Moment bounds for two spin-1 ions joined by two ligands at 100°

The cluster has eight orbitals and 12 electrons, with model parameters in eV:
- ions A and B: orbitals d₁ and d₂ at ε = −3.8; U = 4, J = 0.6
- ligands L and M: orbitals x and y at ε = −8; U = 4, J = 0.8
Each atom has Σ εᵢnᵢ + U Σ nᵢ↑nᵢ↓, plus Kanamori's (U − 5J/2)nᵢnⱼ − 2J Sᵢ·Sⱼ + J(c†ᵢ↑c†ᵢ↓cⱼ↓cⱼ↑ + h.c.) for each pair of its orbitals. The hopping −t Σσ (c†ᵢσ cⱼσ + h.c.) has t = 0.77 for A(d₁)–L(x) and A(d₁)–M(x); t = −0.77 for B(d₁)–L(x) and B(d₁)–M(x); t = 0.64 for A(d₁)–L(y), B(d₁)–L(y), A(d₁)–M(y) and B(d₁)–M(y).

E(S) is this finite model's lowest energy with total spin S, measured from −42.8 eV, the rounded minimum without hopping. Do high-degree operators on single atoms or bilinears between atoms give the better lower bound?

Bounds are rounded outwards (lower ones down, upper ones up). Gaps and percentages come from the printed numbers, and those marked ≤ are rounded up.

Writing n(s) for n electrons with spin s, the interacting atoms have these lowest energies at and near their fillings:
- A and B: 1(1/2) at −3.8; 2(0) at −4.2; 2(1) at −5.4; 3(1/2) at −2.4
- L and M: 2(0) at −12.8; 2(1) at −14.4; 3(1/2) at −16; 4(0) at −16

Without hopping, a lowest state has 2(1) on A, 4(0) on L, 4(0) on M and 2(1) on B, at −5.4 − 16 − 16 − 5.4. With it, numerical eigenvectors give E(0) ≤ −1.11522, E(1) ≤ −1.11347 and E(2) ≤ −1.10994. For certified lower bounds we minimize ⟨H⟩ over symmetric moments that make ⟨X†Y⟩ positive semidefinite for X and Y in one list for the whole cluster, in a state annihilated by Σnᵢ − 12, by the total Sᶻ − S and S⁺, and by operators that lead to an impossible sector. The list always has 1, c, c† and the bilinears within each atom.

One route adds the bilinears between atoms, which gives the D, Q and G conditions. The other makes each interacting atom's density matrix positive, and adds the spin-½ parts of its cubic operators c†cc and quintic ones c†c†ccc, with adjoints, in which just one orbital, a hopping one, appears an odd number of times. For example, with A's orbitals numbered in order, the commutator of c₁↑ with that atom's energy is −3.8c₁↑ + 4n₁↓c₁↑ + 2.2n₂↑c₁↑ + 2.8n₂↓c₁↑ − 0.6S⁻₂c₁↓ + 0.6c†₁↓c₂↓c₂↑. Spin dressing adds Sᶻc↑ + S⁻c↓, with an ion's spin and another atom's hopping electron.

constraints | moments for each S | seconds | E(0) ≥ | E(1) ≥ | E(2) ≥ | gap/|E(0)|
atomic density matrices | 111, 225, 225 | 0.4 | −1.485 | −1.451 | −1.1218 | 33%
those + cubic | 283, 569, 569 | 2.3 | −1.252 | −1.214 | −1.11016 | 12%
those + cubic + quintic | 679, 1361, 1361 | 14 | −1.231 | −1.2040 | −1.11016 | 10%
DQG | 289, 696, 696 | 3.0 | −1.11601 | −1.11363 | −1.10995 | 0.071%
DQG + atomic density matrices | 299, 713, 713 | 8.4 | −1.11596 | −1.11363 | −1.10995 | 0.066%
both routes | 811, 1737, 1737 | 47 | −1.11579 | −1.11359 | −1.10995 | 0.051%
both + spin dressing | 998, 2137, 2137 | 73 | −1.11570 | −1.11359 | −1.10995 | 0.043%

For the singlet, which hopping takes down to −1.12 eV, the atomic route leaves 147 times the gap that DQG does. The trial states put the triplet 1.75 meV above the singlet, and the table proves at least 1.63 meV. These are some uncertified optimal moments for S = 0, each rounded on its own, where a hop is Σσ (c†c + h.c.).

mean of | first row | with cubic | DQG | last row | trial state, symmetrized
electrons in A(d₁) | 1.000 | 1.063 | 1.131 | 1.131 | 1.131
electrons in A(d₂) | 1.223 | 1.115 | 1.000 | 1.000 | 1.000
electrons in L(x) | 1.812 | 1.890 | 1.916 | 1.916 | 1.916
electrons in L(y) | 1.966 | 1.932 | 1.953 | 1.952 | 1.952
electrons in B(d₁) | 1.000 | 1.063 | 1.131 | 1.131 | 1.131
electrons in B(d₂) | 1.223 | 1.115 | 1.000 | 1.000 | 1.000
spin squared on A | 1.722 | 1.770 | 1.833 | 1.834 | 1.834
spin squared on B | 1.722 | 1.770 | 1.833 | 1.834 | 1.834
hop A(d₁)–L(x) | 0.782 | 0.474 | 0.399 | 0.397 | 0.396
hop A(d₁)–L(y) | 0.161 | 0.341 | 0.272 | 0.274 | 0.274
hop L(x)–B(d₁) | −0.782 | −0.474 | −0.399 | −0.397 | −0.396
hop L(y)–B(d₁) | 0.161 | 0.341 | 0.272 | 0.274 | 0.274
spin product of A and B | −1.555 | −1.638 | −1.742 | −1.742 | −1.743

Scaling every hopping changes the comparison as follows.

S | factor | E(S) ≤ | with cubic | gap | DQG | gap
0 | 0.25 | −0.082291 | −0.08321 | 1.1% | −0.082295 | ≤0.01%
0 | 0.5 | −0.31591 | −0.3289 | 4.1% | −0.31597 | 0.019%
0 | 2 | −4.3187 | −4.528 | 4.8% | −4.3345 | 0.37%
0 | 4 | −14.5595 | −14.673 | 0.78% | −14.5682 | 0.060%
1 | 0.25 | −0.082282 | −0.08298 | 0.85% | −0.082283 | ≤0.01%
1 | 0.5 | −0.31577 | −0.3254 | 3.0% | −0.31579 | ≤0.01%
1 | 2 | −3.9016 | −4.199 | 7.6% | −3.9111 | 0.24%
1 | 4 | −11.7633 | −11.965 | 1.7% | −11.7720 | 0.074%
2 | 0.25 | −0.082264 | −0.082266 | ≤0.01% | −0.082266 | ≤0.01%
2 | 0.5 | −0.31551 | −0.31553 | ≤0.01% | −0.31552 | ≤0.01%
2 | 2 | −3.34538 | −3.3465 | 0.033% | −3.34539 | ≤0.01%
2 | 4 | −8.57553 | −8.5774 | 0.022% | −8.57554 | ≤0.01%